Relaxation rate of a birth–death process with cooperatively repressed production

A count n = 0, 1, 2, … rises by one at rate b(n) = 100/(n² + 9) (cooperatively repressed production) and falls by one at rate d(n) = 0.25n + 0.5 min(n, 2) (decay + service). Bound the generator's gap Δ, with no cut-off on n.

Bounds are rounded outwards (lower ones down, upper ones up), and the constant B in Hardy's inequality is rounded up. Percentages come from the printed bounds.

For any observable f, the differences f(n+1) − f(n) decay under a tridiagonal matrix whose row n is −d(n), a(n) = b(n) + d(n+1), −b(n+1). Constants drop out, so its lowest level is Δ. A positive trial vector with successive ratios v(n) gives Chen's Barta-type bound Δ ≥ inf κ(n), κ = a(n) − d(n)/v(n−1) − b(n+1)v(n).
With v = 1, κ = (n⁴ + 2n³ + 19n² + 818n + 490)/[4(n² + 9)(n² + 2n + 10)] for n ≥ 2, and runs 67/36, 159/52, 2.39, 65/36, 89/68, 0.969, …. Its infimum is the limit n → ∞, so Δ ≥ 1/4.
With v = 10/9, κ = (9n⁵ + 144n⁴ + 423n³ − 1444n² + 75078n + 11340)/[360(n² + 9)(n² + 2n + 10)] for n ≥ 2, and runs 0.75, 2.278, 1.919, 1.536, 1.182, 0.9470, 0.8065, 0.7271, 0.6853, 0.6667, 0.6627, 0.6680, 0.6794, …. Its least value is at n = 10, so Δ ≥ 0.662.

From π(n+1)/π(n) = b(n)/d(n+1), the equilibrium π runs 0.000097, 0.0014, 0.0096, 0.042, 0.12, 0.21, 0.24, 0.20, 0.11, 0.048, 0.015, 0.0037, …, with median 6. Hardy's inequality gives Δ ≥ 1/(4B), where B is the largest product of a tail's probability and the resistance Σ1/(πb) between it and the median. From the unrounded π, the largest on each side are 0.170 × 3.78 for n ≤ 4 and 0.181 × 4.78 for n ≥ 8. So Δ ≥ 1/(4 × 0.866) ≥ 0.288.

To force κ ≥ x, take p(n) = b(n+1)v(n) from the pivots p(n) = a(n) − x − b(n)d(n)/p(n−1):
n | b | d | a | p at x = 0.85, rounded down | at 0.86, up
0 | 100/9 | 0 | 427/36 | 11.01 | 11.01
1 | 10 | 0.75 | 11.5 | 9.968 | 9.959
2 | 100/13 | 1.5 | 491/52 | 7.434 | 7.424
3 | 50/9 | 1.75 | 68/9 | 5.397 | 5.386
4 | 4 | 2 | 6.25 | 3.917 | 3.905
5 | 50/17 | 2.25 | 185/34 | 2.901 | 2.887
6 | 20/9 | 2.5 | 179/36 | 2.207 | 2.188
7 | 50/29 | 2.75 | 137/29 | 1.725 | 1.698
8 | 100/73 | 3 | 1349/292 | 1.387 | 1.34
9 | 10/9 | 3.25 | 83/18 | 1.157 | 1.057
10 | 100/109 | 3.5 | 2035/436 | – | 0.7696
11 | 10/13 | 3.75 | 62/13 | – | 0.1611
12 | 100/153 | 4 | 3001/612 | – | −12.18
As p(9) ≥ (5/4)b(10), continue with v = 5/4. Then κ(10 + j) − 0.85 ≥ (j⁵ + 44j⁴ + 763j³ + 5856j² + 18166j + 15840)/[20(j² + 22j + 130)(j² + 20j + 109)] ≥ 0, so Δ ≥ 0.85. The pivot −12.18 shows that a finite block has a level at or below 0.86, so Δ ≤ 0.86.

The same two tests, with x optimized:
pivots kept | tail v | Δ ≥ | Δ ≤ | width over the best upper bound | seconds
2 | 5/4 | 0.811 | 8.94 | 951% | 0.1
5 | 5/4 | 0.811 | 3.06 | 263% | 0.1
7 | 13/10 | 0.827 | 1.56 | 86% | 0.1
9 | 5/4 | 0.8501 | 1.02 | 20% | 0.1
11 | 6/5 | 0.85476 | 0.876 | 2.5% | 0.1
14 | 7/6 | 0.854951 | 0.85514 | 0.022% | 0.1
16 | 8/7 | 0.854953 | 0.854957 | <0.001% | 0.1

So 0.854953 ≤ Δ ≤ 0.854957, a width of under 0.001% of the upper bound. Hardy reaches 34% of that bound, and v = 10/9 reaches 77%. The test function n has ⟨b⟩/Var n ≈ 2.51/2.69, about 1.09 times that bound (uncertified).